Raising a lower bound with dressed operators: the π electrons of 1-azabutadiene with its C1–C2 bond stretched to 2.25 Å

1-azabutadiene (C₃H₅N, SMILES C=CC=N, with its heavy atoms numbered from the left), with its C1–C2 bond stretched from 1.33 to 2.25 Å. Bond lengths in Å: C3–N 1.26. We keep 4 electrons in 4 localized RHF/6-31G orbitals, and freeze the other 26. Filled in the mean field: 1 = π(C3–N), 2 = π(C1–C2). Empty: 3 = π*(C1–C2), 4 = π*(C3–N).

Let a_p and b_p remove an up and a down electron from orbital p, and E_pq = a_p†a_q + b_p†b_q. Then H = Σ h_pq E_pq + ½ Σ (pq|rs) (E_pq E_rs − δ_qr E_ps) is defined by these rounded integrals, with h_pq = h_qp and (pq|rs) = (qp|rs) = (rs|pq). Any others are set to zero. That can drop small repulsion integrals. With that and the rounding, this H is only a model of the active space. Energies are in millihartree.
h11 = −1366, h22 = −1193, h33 = −802, h44 = −1050, h12 = −108, h13 = −51, h14 = −21, h23 = 159, h24 = −37, h34 = 20
(11|11) = 500, (11|22) = 235, (11|33) = 166, (11|44) = 464, (22|22) = 416, (22|33) = 302, (22|44) = 301, (33|33) = 493, (33|44) = 189, (44|44) = 501
(12|12) = 13, (13|13) = 17, (14|14) = 132, (23|23) = 87, (24|24) = 47, (34|34) = 14
(11|12) = 15, (11|13) = 53, (11|14) = −62, (11|23) = −42, (11|24) = 61, (11|34) = −35, (22|12) = 8, (22|13) = −7, (22|14) = 48, (22|23) = −74, (22|24) = −55, (22|34) = 37, (33|12) = −17, (33|13) = −46, (33|14) = 19, (33|23) = 83, (33|24) = −32, (33|34) = 14, (44|12) = 32, (44|13) = 38, (44|14) = 15, (44|23) = −63, (44|24) = 54, (44|34) = −17
(12|14) = 30, (12|23) = −11, (12|24) = 12, (13|14) = −26, (13|23) = −21, (13|24) = 8, (13|34) = −7, (14|23) = −8, (14|24) = 4, (14|34) = 22, (23|24) = 19, (23|34) = −14, (24|34) = −21

E₀ is the lowest energy of this finite-basis H for 4 electrons with total spin 0. ⟨H⟩ is linear in the moments γ_pq = ⟨E_pq⟩ and Γ(pq|rs) = ⟨E_pq E_rs⟩ − δ_qr γ_ps, the spin-free one- and two-electron reduced density matrices (RDMs). As H is real, we can take the state to be real, with γ_pq = γ_qp and Γ(pq|rs) = Γ(rs|pq) = Γ(qp|sr). Minimizing ⟨H⟩ over all values of the moments that meet a chosen set of necessary conditions is a semidefinite program, and gives a lower bound (the variational 2-RDM method, or bootstrap).

Our operators are the excitations E_pq, the triplet excitations M_pq = √6 b_p†a_q, the singlet pairs S_pq = b_q a_p + b_p a_q, the triplet pairs T_pq = √6 a_q a_p, the hole pairs S† and T†, and c_p = √2 a_p and c†. The square roots only clear fractions. Averaging a state over all directions of its spin leaves γ and Γ unchanged, so we always do so, for trial states too. Then γ and Γ determine the averages of our operators' products, through ⟨a_p†a_q⟩ = γ_pq/2, ⟨a_p†b_r†b_s a_q⟩ = [2Γ(pq|rs) + Γ(ps|rq)]/6 and ⟨a_p†a_r†a_s a_q⟩ = [Γ(pq|rs) − Γ(ps|rq)]/6, and the same with a and b exchanged.

The N-representability conditions that we impose are:
- Sum rules, two for the number of electrons and one for the total spin: Σ γ_pp = 4, Σ_r Γ(pq|rr) = 3γ_pq and Σ_r Γ(pr|rq) = 0.
- The square O†O has ⟨O†O⟩ ≥ 0 for every real combination O of the operators in a chosen basis, so that their moment matrix ⟨A†B⟩ is positive semidefinite. It has a block for each type of operator, and the constant 1 counts as type E. Complete blocks give the P (S, T), Q (S†, T†) and G (E, M) conditions.

For a cubic operator O, the three-body terms cancel in the anticommutator {O†, O} = O†O + OO†, which we take as its square. So ⟨{O†, O}⟩ ≥ 0 is one more condition on the same moments (Erdahl). Cubic operators in the basis get blocks of their own, with entries ⟨{A†, B}⟩. The blocks Ec and Ma hold the products E_pq c_r (spin 1/2) and M_pq a_r (spin 3/2), and if complete they give the T2 condition. Sc and Ta hold S_pq c_r (spin 1/2) and T_pq a_r (spin 3/2), and give T1. Not all are independent, as S_pq c_r + S_qr c_p + S_rp c_q = 0.

This H is small enough to diagonalize, so we do that first. To make a trial state, we take the main kets of the exact lowest state, and optimize and round their amplitudes. This trial state, which we don't normalize, gives an upper bound. In its kets, pq creates the singlet pair a_p†b_q† + a_q†b_p†, and pp creates a_p†b_p†.
ψ = 500|11 22⟩ − 149|11 33⟩ + 114|11 23⟩ − 83|22 44⟩ − 58|12 33⟩ − 56|13 22⟩ + 42|22 34⟩ + 30|33 44⟩ − 27|22 33⟩ − 26|11 34⟩ − 26|13 24⟩ − 23|23 44⟩ + 16|14 22⟩ − 13|11 44⟩ − 10|11 24⟩ − 7|14 33⟩ + 6|12 44⟩ + 6|24 33⟩ + 4|13 44⟩
Its energy is U ≈ −3350.972, and its correlation energy, counted from its first ket, is 63. The orbitals hold 1.87, 1.74, 0.31 and 0.08 electrons. By the gap we mean U minus the lower bound, and by a gain or loss a rise or fall of the lower bound. We also use E₀ to judge our progress and decide when to stop.

We start with every linear and quadratic operator in the basis. The bound is then −3353.846.

The solver's cost grows with the size of the moment matrix, so here we add dressed operators: fixed combinations of up to 6 terms, each of which takes only one row. To find candidates, we take the matrix that each cubic block would have if it were complete, as 1 − θ times its value at the minimizer plus θ times its value in ψ. We search it for small submatrices with a negative eigenvalue, and round the lowest eigenvectors of the most promising. There are three ways to use each: imposing only its own square, adding it to the basis as one operator, so that it can mix with the others in its block, and adding each of its terms separately. Each way includes the one before. At each step we try each candidate as one operator, and keep the one that gains most. Afterwards we compare the three ways for the winner and a random sample of the others. Choices are made before rounding, and ties or very near ties are broken arbitrarily. Gains, losses and computed bounds follow from the rounded gaps, so a very small gain or loss shows as zero. Moments, matrix entries, weights and other diagnostics are each rounded from unrounded values, so they can disagree in the last digits, or show as zero when small. Numbers are computed in floating point unless they are called proved. Proved bounds are rounded outwards, and the windows between them come from the printed numbers, as do percentages. By the minimizer we mean the optimal moments, taken near their analytic centre if they aren't unique.

The dual solution is a certificate: it writes ⟨H⟩ as the bound plus nonnegative terms, such as weighted squares. A term's slack is its value in ψ, so the slacks add up to the gap and show where the bound, or ψ, falls short. In a tight certificate, an operator's square can therefore have a large weight only if the operator nearly annihilates ψ. A certificate's split into squares isn't unique, so squares that we quote in different places can come from different splits.

Step 1. The gap is 2.874. We try 11 candidates, and show 6.
Terms with most slack, taking at most one from each block: the square of S24 + 0.93 S44 + 0.66 S14 + 0.43 S23 + … with weight 27 has 0.6; the square of M14 + 0.34 M24 + 0.33 M11 + 0.32 M33 + … with weight 37 has 0.5.
The minimizer has Γ(22|44) = 0.103 (0.124 in ψ) and Γ(34|43) = −0.019 (0.001 in ψ; coefficient 14 in ⟨H⟩, counting every term with this moment). For A = S24c3, B = S34c2, C = S33c1 and D = S22c1,
⟨{A†, A}⟩ = 4 − 2γ22 − 2γ33 − 2γ44 + Γ(22|33) + 2Γ(22|44) + 2Γ(24|42) + Γ(33|44) = 0.101
⟨{A†, B}⟩ = −2 + γ22 + γ33 + γ44 − Γ(22|44) + Γ(23|32) − Γ(24|42) − Γ(33|44) − Γ(34|43) = 0.059, ⟨{B†, B}⟩ = 4 − 2γ22 − 2γ33 − 2γ44 + Γ(22|33) + Γ(22|44) + 2Γ(33|44) + 2Γ(34|43) = 0.119
⟨{A†, C}⟩ = −2Γ(12|34) − 2Γ(14|32) = 0.166, ⟨{B†, C}⟩ = 2Γ(12|34) = −0.156, ⟨{C†, C}⟩ = 8 − 4γ11 − 8γ33 + 4Γ(11|33) + 4Γ(33|33) = 0.73
⟨{A†, D}⟩ = 2Γ(13|24) = −0.33, ⟨{B†, D}⟩ = −2Γ(13|24) − 2Γ(14|23) = 0.17, ⟨{C†, D}⟩ = 4Γ(23|23) = −1.90, ⟨{D†, D}⟩ = 8 − 4γ11 − 8γ22 + 4Γ(11|22) + 4Γ(22|22) = 6.34
So O = A − B − 0.8C − 0.2D has ⟨{O†, O}⟩ = −0.10, against 0.075 in ψ.
θ | O | ⟨{O†, O}⟩ | in ψ | gain from its square | as one operator | as separate terms
0 | M41a4 − 0.8 M32a4 − 0.6 M21a2 − 0.5 M32a3 − 0.4 M31a3 + 0.1 M23a4 | −0.11 | 0.021 | 0.972 | 0.972 | 1.107
0.7 | M41a4 − 0.4 M32a4 − 0.1 M12a4 − 0.1 M41a3 + 0.08 M23a4 + 0.03 M41a2 | −0.044 | 0.0015 | 1.080 | 1.080 | 1.224
0.7 | M41a4 − 0.4 M32a4 − 0.1 M12a4 − 0.1 M41a3 + 0.08 M23a4 | −0.044 | 0.0051 | 1.058 | 1.058 | 1.120
0 | S24c3 − S34c2 − 0.7 S33c1 + 0.3 S44c1 + 0.2 S11c3 − 0.1 S22c1 | −0.15 | 0.020 | 0.867 | 0.867 | 0.939
0 | S24c3 − S34c2 − 0.8 S33c1 − 0.2 S22c1 | −0.10 | 0.075 | 0.395 | 0.395 | 0.474
0.7 | S24c3 − 0.7 S34c2 − 0.6 S33c1 − 0.4 S13c4 + 0.1 S11c3 − 0.1 S22c1 | −0.11 | 0.007 | 1.166 | 1.166 | 1.217
We keep S24c3 − 0.7 S34c2 − 0.6 S33c1 − 0.4 S13c4 + 0.1 S11c3 − 0.1 S22c1. To see why S33c1 and S22c1 go together, note that S33c1|11 33⟩ = S22c1|11 22⟩. These kets have amplitudes −149 and 500 in ψ, so they cancel in S33c1 + 0.3 S22c1. Its square averages to 0.23 in ψ, against 0.80 for S33c1 alone.

Step 2. The gap is 1.708. We try 10 candidates, and show 5.
The minimizer has Γ(12|43) = 0.004 (0.012 in ψ; coefficient 0 in ⟨H⟩) and Γ(44|44) = 0.062 (0.055 in ψ). For A = M31a4, B = M42a4, C = M32a4 and D = M32a3,
⟨{A†, A}⟩ = 3γ33 − 2Γ(11|33) + Γ(11|44) − Γ(13|31) − Γ(14|41) − 2Γ(33|44) − Γ(34|43) = 0.080
⟨{A†, B}⟩ = −2Γ(12|43) − Γ(13|42) = −0.024, ⟨{B†, B}⟩ = 3γ44 − Γ(22|44) − 2Γ(24|42) − 3Γ(44|44) = 0.037
⟨{A†, C}⟩ = −2Γ(12|33) + Γ(12|44) − Γ(13|32) − Γ(14|42) = −0.199, ⟨{B†, C}⟩ = 3γ34 − 2Γ(22|34) − Γ(23|42) − 3Γ(34|44) = 0.135, ⟨{C†, C}⟩ = 3γ33 − 2Γ(22|33) + Γ(22|44) − Γ(23|32) − Γ(24|42) − 2Γ(33|44) − Γ(34|43) = 0.60
⟨{A†, D}⟩ = Γ(12|43) − Γ(13|42) = −0.012, ⟨{B†, D}⟩ = −Γ(33|44) − 2Γ(34|43) = −0.034, ⟨{C†, D}⟩ = Γ(22|34) − Γ(23|42) − 3Γ(33|34) = −0.122, ⟨{D†, D}⟩ = 3γ33 − Γ(22|33) − 2Γ(23|32) − 3Γ(33|33) = 0.13
So O = A − 0.7B + 0.5C + 0.4D has ⟨{O†, O}⟩ = −0.030, against 0.012 in ψ.
θ | O | ⟨{O†, O}⟩ | in ψ | gain from its square | as one operator | as separate terms
0 | M31a4 − 0.8 M42a4 + 0.6 M32a4 + 0.4 M32a3 + 0.4 M43a4 | −0.050 | 0.0063 | 0.263 | 0.263 | 0.290
0 | M31a4 − 0.7 M42a4 + 0.5 M32a4 + 0.4 M32a3 | −0.030 | 0.012 | 0.191 | 0.191 | 0.244
0.7 | M42a4 − 0.9 M31a4 − 0.8 M32a4 − 0.5 M43a4 − 0.3 M32a3 + 0.3 M33a4 | −0.062 | 0.0027 | 0.348 | 0.348 | 0.377
0 | S33c2 + 0.8 S34c1 − 0.5 S14c2 − 0.5 S33c1 − 0.1 S44c2 | −0.052 | 0.017 | 0.254 | 0.264 | 0.332
0 | S33c2 + 0.8 S34c1 − 0.5 S33c1 | −0.036 | 0.0074 | 0.184 | 0.187 | 0.208
We keep M42a4 − 0.9 M31a4 − 0.8 M32a4 − 0.5 M43a4 − 0.3 M32a3 + 0.3 M33a4. Since M31a4 takes an electron from the nearly empty π*(C3–N), and its adjoint puts an electron into the nearly full π(C3–N), both nearly annihilate ψ, and its square averages to only 0.081 there.

Step 3. The gap is 1.360. We try 11 candidates, and show 6.
θ | O | ⟨{O†, O}⟩ | in ψ | gain from its square | as one operator | as separate terms
0 | M31a4 − 0.3 M12a3 + 0.1 M23a4 + 0.1 M41a3 − 0.05 M13a4 | −0.0090 | 0.0038 | 0.052 | 0.058 | 0.123
0.7 | M11a3 − 0.5 M31a3 + 0.2 M43a4 + 0.18 M31a2 + 0.16 M21a3 | −0.0081 | 0.00047 | 0.012 | 0.017 | 0.051
0 | M42a3 + 0.6 M11a2 − 0.6 M31a4 − 0.5 M41a3 + 0.4 M21a2 | −0.028 | 0.0085 | 0.131 | 0.133 | 0.179
0 | S33c2 + 0.6 S11c4 + 0.4 S13c4 − 0.2 S44c2 + 0.1 S22c1 + 0.05 S11c2 | −0.026 | 0.011 | 0.085 | 0.087 | 0.178
0.7 | S33c2 + 0.4 S11c4 − 0.2 S34c1 − 0.14 S44c2 + 0.1 S22c1 + 0.05 S11c2 | −0.019 | 0.0035 | 0.083 | 0.083 | 0.169
0.7 | S33c2 + 0.3 S11c4 + 0.12 S22c1 − 0.1 S44c2 + 0.05 S11c2 | −0.013 | 0.0035 | 0.066 | 0.066 | 0.146
We keep M42a3 + 0.6 M11a2 − 0.6 M31a4 − 0.5 M41a3 + 0.4 M21a2.

Step 4. The gap is 1.227. We try 10 candidates, and show 4.
Slack in each block or other part of the certificate, leaving out any that rounds to zero: E 0.34, M 0.26, S 0.28, S† 0.15, Ma 0.12, Sc 0.08.
Terms with most slack: the square of E22 + 0.91 E33 − 0.73 E24 − 1.78 + … with weight 77 has 0.26; the square of M14 + 0.68 M24 + 0.62 M23 − 0.49 M11 + … with weight 17 has 0.26.
The minimizer has Γ(11|13) = −0.135 (−0.128 in ψ; coefficient 106 in ⟨H⟩) and Γ(11|44) = 0.0204 (0.0222 in ψ). For A = S11c4, B = S24c1, C = S14c3 and D = S14c2,
⟨{A†, A}⟩ = 8 − 8γ11 − 4γ44 + 4Γ(11|11) + 4Γ(11|44) = 0.072
⟨{A†, B}⟩ = 2γ12 − 2Γ(11|12) − 2Γ(12|44) − 2Γ(14|42) = 0.0621, ⟨{B†, B}⟩ = 4 − 2γ11 − 2γ22 − 2γ44 + Γ(11|22) + Γ(11|44) + 2Γ(22|44) + 2Γ(24|42) = 0.052
⟨{A†, C}⟩ = 2γ13 − 2Γ(11|13) + 2Γ(14|43) = 0.040, ⟨{B†, C}⟩ = γ23 + Γ(12|31) − Γ(23|44) − Γ(24|43) = 0.021, ⟨{C†, C}⟩ = 4 − 2γ11 − 2γ33 − 2γ44 + Γ(11|33) + 2Γ(11|44) + 2Γ(14|41) + Γ(33|44) = 0.048
⟨{A†, D}⟩ = 2γ12 − 2Γ(11|12) + 2Γ(14|42) = −0.004, ⟨{B†, D}⟩ = −2 + γ11 + γ22 + γ44 − Γ(11|44) + Γ(12|21) − Γ(14|41) − Γ(22|44) − Γ(24|42) = 0.004, ⟨{C†, D}⟩ = −2γ23 + Γ(11|23) + Γ(23|44) = 0.023, ⟨{D†, D}⟩ = 4 − 2γ11 − 2γ22 − 2γ44 + Γ(11|22) + 2Γ(11|44) + 2Γ(14|41) + Γ(22|44) = 0.034
So O = A − 0.9B − 0.6C + 0.5D has ⟨{O†, O}⟩ = −0.019, against 0.0070 in ψ.
θ | O | ⟨{O†, O}⟩ | in ψ | gain from its square | as one operator | as separate terms
0 | M11a3 − 0.8 M42a3 + 0.4 M31a4 + 0.4 M41a3 + 0.1 M31a2 | −0.011 | 0.0078 | 0.048 | 0.103 | 0.182
0 | S11c4 − 0.9 S24c1 − 0.6 S14c3 + 0.5 S14c2 | −0.019 | 0.0070 | 0.045 | 0.048 | 0.062
0 | S33c2 + 0.3 S11c4 + 0.12 S22c1 − 0.1 S44c2 + 0.04 S11c2 | −0.012 | 0.0037 | 0.074 | 0.076 | 0.150
0 | S33c2 + 0.4 S23c1 + 0.2 S11c3 − 0.2 S12c3 − 0.1 S44c2 | −0.013 | 0.0049 | 0.034 | 0.047 | 0.090
We keep M11a3 − 0.8 M42a3 + 0.4 M31a4 + 0.4 M41a3 + 0.1 M31a2. Note that M11a3|12 33⟩ = M31a2|11 22⟩. These kets have amplitudes −58 and 500 in ψ, so they cancel in M11a3 + 0.12 M31a2. Its square averages to 0.0066 in ψ, against 0.067 for M11a3 alone.

Step 5. The gap is 1.124. We try 11 candidates, and show 4.
The minimizer has Γ(44|44) = 0.061 (0.055 in ψ). For A = M43a4, B = M12a3, C = M21a3 and D = M42a4,
⟨{A†, A}⟩ = 3γ44 − Γ(33|44) − 2Γ(34|43) − 3Γ(44|44) = 0.0294
⟨{A†, B}⟩ = Γ(12|44) + 2Γ(14|42) = −0.0351, ⟨{B†, B}⟩ = 3γ11 − 2Γ(11|22) − 2Γ(11|33) − Γ(12|21) − Γ(13|31) + Γ(22|33) − Γ(23|32) = 0.052
⟨{A†, C}⟩ = Γ(12|44) + 2Γ(14|42) = −0.035, ⟨{B†, C}⟩ = −3Γ(12|12) = −0.075, ⟨{C†, C}⟩ = 3γ22 − 2Γ(11|22) + Γ(11|33) − Γ(12|21) − Γ(13|31) − 2Γ(22|33) − Γ(23|32) = 0.56
⟨{A†, D}⟩ = −Γ(23|44) − 2Γ(24|43) = 0.000, ⟨{B†, D}⟩ = −Γ(13|44) − 2Γ(14|43) = −0.012, ⟨{C†, D}⟩ = 0, ⟨{D†, D}⟩ = 3γ44 − Γ(22|44) − 2Γ(24|42) − 3Γ(44|44) = 0.04
So O = A + 0.9B + 0.2C + 0.2D has ⟨{O†, O}⟩ = −0.013, against 0.0061 in ψ.
θ | O | ⟨{O†, O}⟩ | in ψ | gain from its square | as one operator | as separate terms
0 | M12a3 + 0.9 M43a4 + 0.2 M21a3 + 0.2 M42a4 − 0.04 M41a2 | −0.016 | 0.0023 | 0.102 | 0.143 | 0.210
0 | M43a4 + 0.9 M12a3 + 0.2 M21a3 + 0.2 M42a4 | −0.013 | 0.0061 | 0.071 | 0.134 | 0.186
0 | S22c3 + 0.8 S34c2 + 0.5 S22c4 − 0.4 S23c1 − 0.2 S11c3 + 0.2 S22c1 | −0.021 | 0.021 | 0.049 | 0.060 | 0.128
0.7 | S22c3 + 0.6 S22c4 + 0.12 S33c4 + 0.1 S22c1 − 0.04 S11c3 | −0.011 | 0.0015 | 0.043 | 0.115 | 0.125
We keep M12a3 + 0.9 M43a4 + 0.2 M21a3 + 0.2 M42a4 − 0.04 M41a2.

Step 6. The gap is 0.981. We try 10 candidates, and show 6.
θ | O | ⟨{O†, O}⟩ | in ψ | gain from its square | as one operator | as separate terms
0 | M42a4 − 0.6 M32a4 − 0.2 M32a3 + 0.12 M23a4 − 0.1 M13a4 | −0.0053 | 0.0067 | 0.010 | 0.050 | 0.188
0.7 | M43a4 + 0.8 M22a3 − 0.7 M32a3 − 0.24 M12a4 + 0.2 M41a3 − 0.09 M13a4 | −0.014 | 0.0016 | 0.034 | 0.170 | 0.394
0 | M43a4 − 0.8 M32a3 + 0.5 M31a3 + 0.28 M41a3 − 0.07 M13a4 | −0.0060 | 0.012 | 0.009 | 0.043 | 0.139
0.7 | S12c4 − 0.12 S33c4 − 0.1 S11c4 + 0.095 S11c3 + 0.04 S33c1 − 0.02 S44c3 | −0.0033 | 0.00047 | 0.008 | 0.008 | 0.024
0.7 | S12c4 − 0.11 S33c4 + 0.09 S11c3 + 0.04 S33c1 − 0.01 S44c3 | −0.0022 | 0.00016 | 0.003 | 0.004 | 0.019
0 | S22c3 + 0.6 S22c4 + 0.11 S33c4 + 0.1 S22c1 − 0.05 S11c3 | −0.012 | 0.0027 | 0.056 | 0.088 | 0.107
We keep M43a4 + 0.8 M22a3 − 0.7 M32a3 − 0.24 M12a4 + 0.2 M41a3 − 0.09 M13a4.

Step 7. The gap is 0.811. We try 11 candidates, and show 5.
Slack by part: E 0.23, M 0.16, S 0.07, S† 0.11, Ma 0.23, Sc 0.01.
The minimizer has γ11 = 1.858 (1.870 in ψ) and Γ(13|31) = −0.194 (−0.211 in ψ; coefficient 17 in ⟨H⟩). For A = M11a3, B = M11a2 and C = M31a2,
⟨{A†, A}⟩ = 3γ11 − 3Γ(11|11) − Γ(11|33) − 2Γ(13|31) = 0.0744
⟨{A†, B}⟩ = −Γ(11|23) − 2Γ(12|31) = −0.0839, ⟨{B†, B}⟩ = 3γ11 − 3Γ(11|11) − Γ(11|22) − 2Γ(12|21) = 0.109
⟨{A†, C}⟩ = −3Γ(13|23) = −0.582, ⟨{B†, C}⟩ = 3γ13 − 3Γ(11|13) − Γ(12|23) − 2Γ(13|22) = 0.559, ⟨{C†, C}⟩ = 3γ33 + Γ(11|22) − 2Γ(11|33) − Γ(12|21) − Γ(13|31) − 2Γ(22|33) − Γ(23|32) = 4.56
So O = A + 0.3B + 0.1C has ⟨{O†, O}⟩ = −0.0034, against 0.0034 in ψ.
θ | O | ⟨{O†, O}⟩ | in ψ | gain from its square | as one operator | as separate terms
0 | M41a4 − M42a4 − 0.7 M43a4 − 0.5 M42a3 + 0.2 M22a4 + 0.1 M13a4 | −0.019 | 0.0034 | 0.086 | 0.143 | 0.406
0 | M11a3 + 0.3 M11a2 + 0.1 M31a2 | −0.0034 | 0.0034 | 0.033 | 0.087 | 0.172
0.7 | M11a3 + 0.11 M31a2 − 0.1 M12a3 + 0.05 M11a2 + 0.04 M41a3 − 0.02 M13a4 | −0.0040 | 0.00034 | 0.056 | 0.075 | 0.317
0 | M42a4 − 0.8 M32a4 + 0.8 M33a4 + 0.3 M21a3 − 0.2 M31a3 | −0.011 | 0.0073 | 0.033 | 0.075 | 0.307
0 | S34c1 − 0.7 S33c1 − 0.6 S14c3 − 0.15 S22c1 − 0.1 S11c2 + 0.1 S44c2 | −0.019 | 0.0073 | 0.061 | 0.062 | 0.078
We keep M41a4 − M42a4 − 0.7 M43a4 − 0.5 M42a3 + 0.2 M22a4 + 0.1 M13a4. Note that (M41a4)†|22 34⟩ = −(M13a4)†|11 22⟩. These kets have amplitudes 42 and 500 in ψ, so they cancel in the adjoint of M41a4 + 0.084 M13a4. Its square averages to 0.042 in ψ, against 0.072 for M41a4 alone.

Step 8. The gap is 0.668. We try 11 candidates, and show 5.
Terms with most slack: the square of M42a3 + 0.55 M43a4 − 0.51 M31a4 − 0.45 M11a3 + … with weight 26 has 0.15; the square of E14 + 0.88 E22 + 0.73 E33 − 1.44 + … with weight 76 has 0.14.
θ | O | ⟨{O†, O}⟩ | in ψ | gain from its square | as one operator | as separate terms
0.7 | M11a3 + 0.5 M11a2 + 0.2 M31a3 − 0.02 M13a4 + 0.02 M31a2 + 0.01 M41a2 | −0.0033 | 0.00039 | 0.031 | 0.078 | 0.254
0 | M11a3 − 0.6 M21a2 − 0.5 M32a4 + 0.5 M33a4 − 0.03 M13a4 | −0.0078 | 0.0059 | 0.030 | 0.075 | 0.256
0 | M31a4 + 0.7 M12a3 − 0.5 M22a4 + 0.4 M12a4 + 0.3 M11a4 | −0.0055 | 0.0030 | 0.024 | 0.061 | 0.313
0 | S11c4 + 0.8 S12c3 − 0.8 S33c1 + 0.8 S34c1 − 0.6 S11c3 − 0.5 S23c1 | −0.021 | 0.015 | 0.033 | 0.037 | 0.049
0 | S11c4 + 0.9 S12c3 + 0.6 S34c1 − 0.5 S11c3 − 0.45 S33c1 | −0.010 | 0.0072 | 0.031 | 0.035 | 0.036
We keep M11a3 + 0.5 M11a2 + 0.2 M31a3 − 0.02 M13a4 + 0.02 M31a2 + 0.01 M41a2.

Step 9. The gap is 0.590. We try 8 candidates, and show 4.
θ | O | ⟨{O†, O}⟩ | in ψ | gain from its square | as one operator | as separate terms
0 | M33a4 − 0.9 M31a4 − 0.7 M32a4 − 0.6 M32a3 + 0.5 M31a3 − 0.15 M23a4 | −0.014 | 0.015 | 0.036 | 0.084 | 0.253
0 | M33a4 − 0.3 M32a4 + 0.2 M21a3 − 0.13 M23a4 + 0.08 M13a4 | −0.0035 | 0.0046 | 0.022 | 0.064 | 0.259
0 | M42a3 − 0.6 M31a3 − 0.55 M41a3 + 0.45 M11a2 + 0.23 M21a3 | −0.0045 | 0.0054 | 0.018 | 0.172 | 0.295
0.7 | S14c3 + S24c3 − 0.22 S13c2 + 0.2 S22c4 − 0.1 S34c2 | −0.0030 | 0.00049 | 0.015 | 0.017 | 0.024
We keep M42a3 − 0.6 M31a3 − 0.55 M41a3 + 0.45 M11a2 + 0.23 M21a3.

Step 10. The gap is 0.418. We try 8 candidates, and show 5.
Slack by part: E 0.115, M 0.075, S 0.046, S† 0.055, Ma 0.127.
Terms with most slack: the square of E22 + 0.68 E14 + 0.66 E33 − 1.5 + … with weight 45 has 0.08; the square of M14 + 0.59 M24 + 0.45 M23 − 0.19 M33 + … with weight 13 has 0.07.
The minimizer has Γ(13|31) = −0.206 (−0.211 in ψ; coefficient 17 in ⟨H⟩) and γ23 = 0.2298 (0.2322 in ψ; coefficient 318 in ⟨H⟩). For A = M11a3, B = M21a4, C = M31a4 and D = M21a3,
⟨{A†, A}⟩ = 3γ11 − 3Γ(11|11) − Γ(11|33) − 2Γ(13|31) = 0.0700
⟨{A†, B}⟩ = −2Γ(12|43) − Γ(13|42) = −0.0334, ⟨{B†, B}⟩ = 3γ22 − 2Γ(11|22) + Γ(11|44) − Γ(12|21) − Γ(14|41) − 2Γ(22|44) − Γ(24|42) = 0.1201
⟨{A†, C}⟩ = −3Γ(13|43) = 0.0189, ⟨{B†, C}⟩ = 3γ23 − 2Γ(11|23) − Γ(12|31) − 2Γ(23|44) − Γ(24|43) = −0.0701, ⟨{C†, C}⟩ = 3γ33 − 2Γ(11|33) + Γ(11|44) − Γ(13|31) − Γ(14|41) − 2Γ(33|44) − Γ(34|43) = 0.0817
⟨{A†, D}⟩ = 3γ12 − 3Γ(11|12) − 2Γ(12|33) − Γ(13|32) = −0.1680, ⟨{B†, D}⟩ = Γ(11|34) − Γ(13|41) − 2Γ(22|34) − Γ(23|42) = 0.1836, ⟨{C†, D}⟩ = −3Γ(23|43) = −0.0457, ⟨{D†, D}⟩ = 3γ22 − 2Γ(11|22) + Γ(11|33) − Γ(12|21) − Γ(13|31) − 2Γ(22|33) − Γ(23|32) = 0.573
So O = A − 0.9B − 0.7C + 0.5D has ⟨{O†, O}⟩ = −0.0054, against 0.00089 in ψ.
θ | O | ⟨{O†, O}⟩ | in ψ | gain from its square | as one operator | as separate terms
0.7 | M31a3 − 0.9 M11a3 + 0.6 M11a2 − 0.6 M43a4 − 0.32 M31a2 − 0.26 M21a3 | −0.0046 | 0.00045 | 0.009 | 0.057 | 0.198
0 | M11a3 − 0.9 M21a4 − 0.7 M31a4 + 0.5 M21a3 | −0.0054 | 0.00089 | 0.025 | 0.051 | 0.127
0 | M21a4 + 0.9 M31a4 + 0.7 M11a2 − 0.4 M21a3 | −0.0057 | 0.0047 | 0.017 | 0.036 | 0.125
0 | S11c4 − 0.7 S13c4 + 0.6 S14c3 − 0.2 S11c3 + 0.15 S33c4 + 0.09 S44c3 | −0.0032 | 0.0045 | 0.004 | 0.008 | 0.011
0 | S22c3 − 0.9 S33c2 + 0.5 S22c4 − 0.5 S34c2 + 0.16 S33c4 | −0.0072 | 0.0035 | 0.018 | 0.020 | 0.027
We keep M31a3 − 0.9 M11a3 + 0.6 M11a2 − 0.6 M43a4 − 0.32 M31a2 − 0.26 M21a3. Note that M31a3|11 23⟩ = M31a2|11 22⟩. These kets have amplitudes 114 and 500 in ψ, so they cancel in M31a3 − 0.23 M31a2. Its square averages to 0.045 in ψ, against 0.29 for M31a3 alone.

With 10 dressed operators, the bound is −3351.333 and the gap is 0.361. We stop here to keep the program small. The operators' squares alone would leave a gap of 1.028, and their separate terms (27 operators) would leave 0.116.
For comparison, a greedy search with up to 10 plain operators picks these, with the gap after each: M12a4, M23a4, M32a4 and M41a4 → 2.076; M41a3 → 1.754; M43a4 → 1.566; M12a3, M31a4 and M42a4 → 1.075; M42a3 → 1.013.

Completing every cubic block would leave a gap of 0.007.

The sum-of-squares certificate for the conditions that we chose, rounded to rational numbers and verified in exact arithmetic, proves E₀ ≥ −3351.334. These are some of its main squares:
weight | operator | slack
78 | S11† − 0.4 S14† + 0.38 S12† + 0.18 S13† + … | 0.010
65 | S44 + 0.2 S11 + 0.19 S33 − 0.14 S34 + … | 0.028
60 | S33 + 0.69 S23 − 0.21 S13 + 0.15 S22 + … | 0.020
47 | E14 + 0.55 E22 − 0.45 E23 − 0.68 + … | 0.029
40 | S22† + 0.24 S33† − 0.23 S23† − 0.12 S24† + … | 0.030
24 | E22 − 0.93 E24 + 0.68 E33 − 1.57 + … | 0.050
Since S14† puts an electron into the nearly full π(C3–N), it nearly annihilates ψ, and its square averages to only 0.063 there.

With the trial state, we have proved −3351.334 ≤ E₀ ≤ −3350.972, a window of 0.362, or 0.57% of ψ's correlation energy. Our earlier diagonalization gave E₀ ≈ −3350.979, so the lower bound is off by 0.355 and the upper by 0.007.